Which solvable potential comes closest to a power plus a logarithm?

In the continuum in three dimensions, H = −∇² + V(r) (ħ = 1, mass ½), with V(r) = r² − 4 ln r. With n radial nodes, bound the levels (n = 0, ℓ = 1), (n = 1, ℓ = 0), (n = 0, ℓ = 2) and (n = 1, ℓ = 1) by pointwise comparison with solvable potentials. Errors, in brackets, are relative to the kinetic energy.

Bounds are rounded outwards (lower ones down, upper ones up). Errors and the gap come from the printed numbers.

Let U be V plus the centrifugal term. If U − W ≥ c everywhere, min–max puts each level above c plus W's level, and U − W ≤ c puts it below. Each c is proved in interval arithmetic, for rounded parameters. Only some of the forms tried are listed. On each side the last is the best, leaving aside any that barely improves on a simpler one. Errors are measured from the middle of the node count's interval.

For n = 0, ℓ = 1, U = r² − 4 ln r + 2/r², and a validated node count gives 3.153 < E < 3.154, with a kinetic energy near 1.72.
- The oscillator form, W = s(s − 1)/r² + b²r², has the level b(4n + 2s + 1). With s = 2 and b = 0.671: W = 2/r² + 0.450241r² and U − W ≥ −0.583, tightest at r ≈ 1.9. Adding 0.671·5 ≈ 3.355 gives E ≥ 2.77 (22%).
- The Morse form, W = α²b²(e^(−2α(r − s)) − 2e^(−α(r − s))), has the level −α²(b − n − ½)² if b > n + ½, on the whole line, which only lowers it. With α = 0.37, s = 1.65 and b = 12.1: W = 20.043529[e^(−0.74(r − 1.65)) − 2e^(−0.37(r − 1.65))] and U − W ≥ 21.462, tightest at r ≈ 2.2. Adding −(0.37·11.6)² ≈ −18.421 gives E ≥ 3.04 (6.6%).
- From below, the search found no gain from moving s away from 2 in the oscillator form.
- Pseudoharmonic, with s = 3.28 and b = 1: W = 7.4784/r² + r² and U − W ≤ −4.015, tightest at r ≈ 1.7. Adding 1·7.56 ≈ 7.560 gives E ≤ 3.55 (23%).
- The trigonometric Rosen–Morse form, W = s(s − 1)α²/sin²(αr) − bα cot(αr), has the level −b²/(2n + 2s)² + α²(n + s)² inside a wall at π/α. With α = 0.71, s = 3.12 and b = 4.16: W = 3.33431904/sin²(0.71r) − 2.9536 cot(0.71r) and U − W ≤ −1.182, tightest at r ≈ 1.3 and 2.5. Adding 2.2152² − (4.16/6.24)² ≈ 4.463 gives E ≤ 3.29 (7.9%).
The gap is 15%. This is how far the two best curves lie from U:
r | 0.83 | 1.3 | 1.8 | 2.4 | 3
probability inside r | 2% | 15% | 48% | 84% | 98%
Morse, below | 0.401 | 0.022 | 0.029 | 0.010 | 0.311
trigonometric Rosen–Morse, above | 0.857 | 0.003 | 0.059 | 0.003 | 0.479

For n = 1, ℓ = 0, U = r² − 4 ln r, and a validated node count gives 5.298 < E < 5.299, with a kinetic energy near 2.67.
- Oscillator, with s = 1 and b = 0.756: W = 0.571536r² and U − W ≥ −1.082, tightest at r ≈ 2.2. Adding 0.756·7 ≈ 5.292 gives E ≥ 4.21 (41%).
- Morse, with α = 0.25, s = 1.42 and b = 25.1: W = 39.375625[e^(−0.5(r − 1.42)) − 2e^(−0.25(r − 1.42))] and U − W ≥ 39.739, tightest at r ≈ 0.59 and 2.7. Adding −(0.25·23.6)² ≈ −34.810 gives E ≥ 4.92 (14%).
- Pseudoharmonic, with s = 2.64 and b = 1: W = 4.3296/r² + r² and U − W ≤ −3.544, tightest at r ≈ 1.5. Adding 1·10.28 ≈ 10.280 gives E ≤ 6.74 (54%).
- Trigonometric Rosen–Morse, with α = 0.73, s = 2.26 and b = 3.53: W = 1.51748604/sin²(0.73r) − 2.5769 cot(0.73r) and U − W ≤ 0.507, tightest at r ≈ 0.90 and 2.9. Adding 2.3798² − (3.53/6.52)² ≈ 5.370 gives E ≤ 5.88 (22%).

For n = 0, ℓ = 2, U = r² − 4 ln r + 6/r², and a validated node count gives 4.4873 < E < 4.4874, with a kinetic energy near 2.65.
- Oscillator, with s = 3 and b = 0.753: W = 6/r² + 0.567009r² and U − W ≥ −1.061, tightest at r ≈ 2.2. Adding 0.753·7 ≈ 5.271 gives E ≥ 4.21 (10%).
- Morse, with α = 0.39, s = 1.91 and b = 11.7: W = 20.820969[e^(−0.78(r − 1.91)) − 2e^(−0.39(r − 1.91))] and U − W ≥ 23.4858, tightest at r ≈ 1.4 and 2.5. Adding −(0.39·11.2)² ≈ −19.0794 gives E ≥ 4.406 (3.1%).
- Pseudoharmonic, with s = 4.19 and b = 1: W = 13.3661/r² + r² and U − W ≤ −4.607, tightest at r ≈ 1.9. Adding 1·9.38 ≈ 9.380 gives E ≤ 4.78 (11%).
- Trigonometric Rosen–Morse, with α = 0.62, s = 4.2 and b = 6.96: W = 5.166336/sin²(0.62r) − 4.3152 cot(0.62r) and U − W ≤ −1.526, tightest at r ≈ 1.5 and 2.6. Adding 2.604² − (6.96/8.4)² ≈ 6.0943 gives E ≤ 4.569 (3.1%).

For n = 1, ℓ = 1, U = r² − 4 ln r + 2/r², and a validated node count gives 6.547 < E < 6.548, with a kinetic energy near 3.63.
- Oscillator, with s = 2 and b = 0.805: W = 2/r² + 0.648025r² and U − W ≥ −1.475, tightest at r ≈ 2.4. Adding 0.805·9 ≈ 7.245 gives E ≥ 5.77 (21%).
- Morse, with α = 0.35, s = 1.67 and b = 14.7: W = 26.471025[e^(−0.7(r − 1.67)) − 2e^(−0.35(r − 1.67))] and U − W ≥ 27.619, tightest at r ≈ 0.97 and 2.9. Adding −(0.35·13.2)² ≈ −21.344 gives E ≥ 6.27 (7.6%).
- Pseudoharmonic, with s = 3.33 and b = 1: W = 7.7589/r² + r² and U − W ≤ −4.115, tightest at r ≈ 1.7. Adding 1·11.66 ≈ 11.660 gives E ≤ 7.55 (28%).
- Trigonometric Rosen–Morse, with α = 0.65, s = 3.16 and b = 5.67: W = 2.883816/sin²(0.65r) − 3.6855 cot(0.65r) and U − W ≤ 0.018, tightest at r ≈ 1.1 and 3.0. Adding 2.704² − (5.67/8.32)² ≈ 6.847 gives E ≤ 6.87 (8.9%).

By these comparisons, the step from (n = 0, ℓ = 2) up to (n = 1, ℓ = 0) is between 0.3 and 1.5, which proves their order.